A biaxial molecular magnet of spin 33/2 in a field along its hard axis: bounds from sums of squares

A giant spin has the anisotropy D S_z² + E′(S_x² − S_y²), with D = −1 and E′ = 0.2, so that z is its easy axis and x its hard one. The Zeeman field is (8, 0, 0). On the 34 states of S = 33/2, with [S_x, S_y] = iS_z,
H = 0.2 S_x² − 0.2 S_y² − S_z² − 8 S_x.
Bound the lowest eigenvalue E.

Bounds are rounded outwards (lower ones down, upper ones up). Gaps and percentages come from the printed numbers, unless stated otherwise.

A coherent state along the unit vector n has ⟨S_x²⟩ = 264 n_x² + 8.25, so ⟨H⟩ = 52.8 n_x² − 52.8 n_y² − 264 n_z² − 132 n_x − 8.25. At n = (0.21, 0, √0.9559), E ≤ −285.999. At the unrounded minimum the curvatures of ⟨H⟩/S are 25.600 and 36.733, so harmonic fluctuations would lower its −286.0000 by (√36.733 − √25.600)²/4, to −286.2506 (uncertified). With m the projection on the unrounded best n, the states m = 31/2 and 29/2 lie 31.2 and 60.5 above m = 33/2, and |⟨33/2|H|29/2⟩| ≈ 4.00. Mixing m ≥ 29/2 gives E ≤ −286.2635, m ≥ 25/2 gives E ≤ −286.2674 and m ≥ 17/2 gives E ≤ −286.2675.

Berezin–Lieb. H is an integral over coherent-state projectors, which resolve the identity, of a function found by S_x → 17.5 n_x and S_x² → 17.5·18 n_x² − 8.75. So E is at least that function's minimum on the sphere. The function is 63 n_x² − 63 n_y² − 315 n_z² − 140 n_x + 8.75. Adding 315 (n² − 1) and completing squares, E ≥ 8.75 − 315 − 70²/378 ≥ −319.213.

Real squares. Adding 1 times the Casimir S_x² + S_y² + S_z² = 288.75 gives H + 288.75 = 1.2 S_x² + 0.8 S_y² − 8 S_x. Completing each square, E ≥ −288.75 − 4²/1.2 ≥ −302.084. Equality would need the sharp values S_x ≈ 3.33 and S_y = 0, against ΔS_y ΔS_z ≥ |⟨S_x⟩|/2 ≈ 1.665.

Complex squares are positive too, and bring in the commutators:
A = 1.20002 S_x − 3.998, A†A = 1.4400480004 S_x² − 9.59535992 S_x + 15.984004,
B = 0.00002 S_z − 0.004 iS_y, B†B = 0.000016 S_y² + 0.0000000004 S_z² − 0.00000008 S_x.
With 1.00002 times the Casimir,
H + 288.755775 = 1.20002 S_x² + 0.80002 S_y² + 0.00002 S_z² − 8 S_x = A†A/1.20002 + B†B/0.00002 + r S_y² − 3.998²/1.20002,
where r = 0.80002 − 0.004²/0.00002 ≈ 2.0×10⁻⁵ > 0. So E ≥ −288.755775 − 3.998²/1.20002 ≥ −302.076.

Diagonalization gives E ≤ −286.267552, which is about 0.268 below the best coherent state's −286.0000. Gaps are shares of that 0.268. The ground state's unrounded moments give ⟨A†A/1.20002⟩ ≈ 7.9, ⟨B†B/0.00002⟩ ≈ 7.9 and ⟨r S_y²⟩ ≈ 0.00020. The harmonic estimate is too high by 6.3%. The best sums of squares of polynomials of degree d in the spin give these bounds, beside the (uncertified) moments of their dual solutions. Each row has its own certificate, which isn't printed, so d = 1 can beat the rounded squares above.
d | operators | E ≥ | gap | ⟨S_x²⟩ | ⟨S_y²⟩ | ⟨S_z²⟩ | ⟨S_x⟩ | time
1 | 4 | −302.075335 | 5898% | 11.10 | 0.01 | 277.64 | 3.33 | 20 ms
2 | 9 | −286.277530 | 3.7% | 18.15 | 10.03 | 260.57 | 3.42 | 50 ms
3 | 16 | −286.267555 | 0.0011% | 18.24 | 9.94 | 260.57 | 3.42 | 0.2 s
exact | – | −286.267553 | – | 18.24 | 9.94 | 260.57 | 3.42 | –

For other spins, with the linear terms multiplied by S/16.5, the energy, that scale and each method's gap are below. The row S = 33/2 uses the figures above, and the others unrounded ones.
S | E ≤ | scale | Berezin–Lieb | real squares | d = 1 | d = 2
4 | −16.966 | 0.0709 | 12334% | 5383% | 5374% | 16%
8 | −67.475 | 0.133 | 12433% | 5773% | 5767% | 7.7%
33/2 | −286.267 | 0.268 | 12293% | 5902% | 5898% | 3.7%
33 | −1143.683 | 0.530 | 12240% | 5971% | 5970% | 1.9%
66 | −4572.017 | 1.06 | 12199% | 6000% | 5999% | 0.93%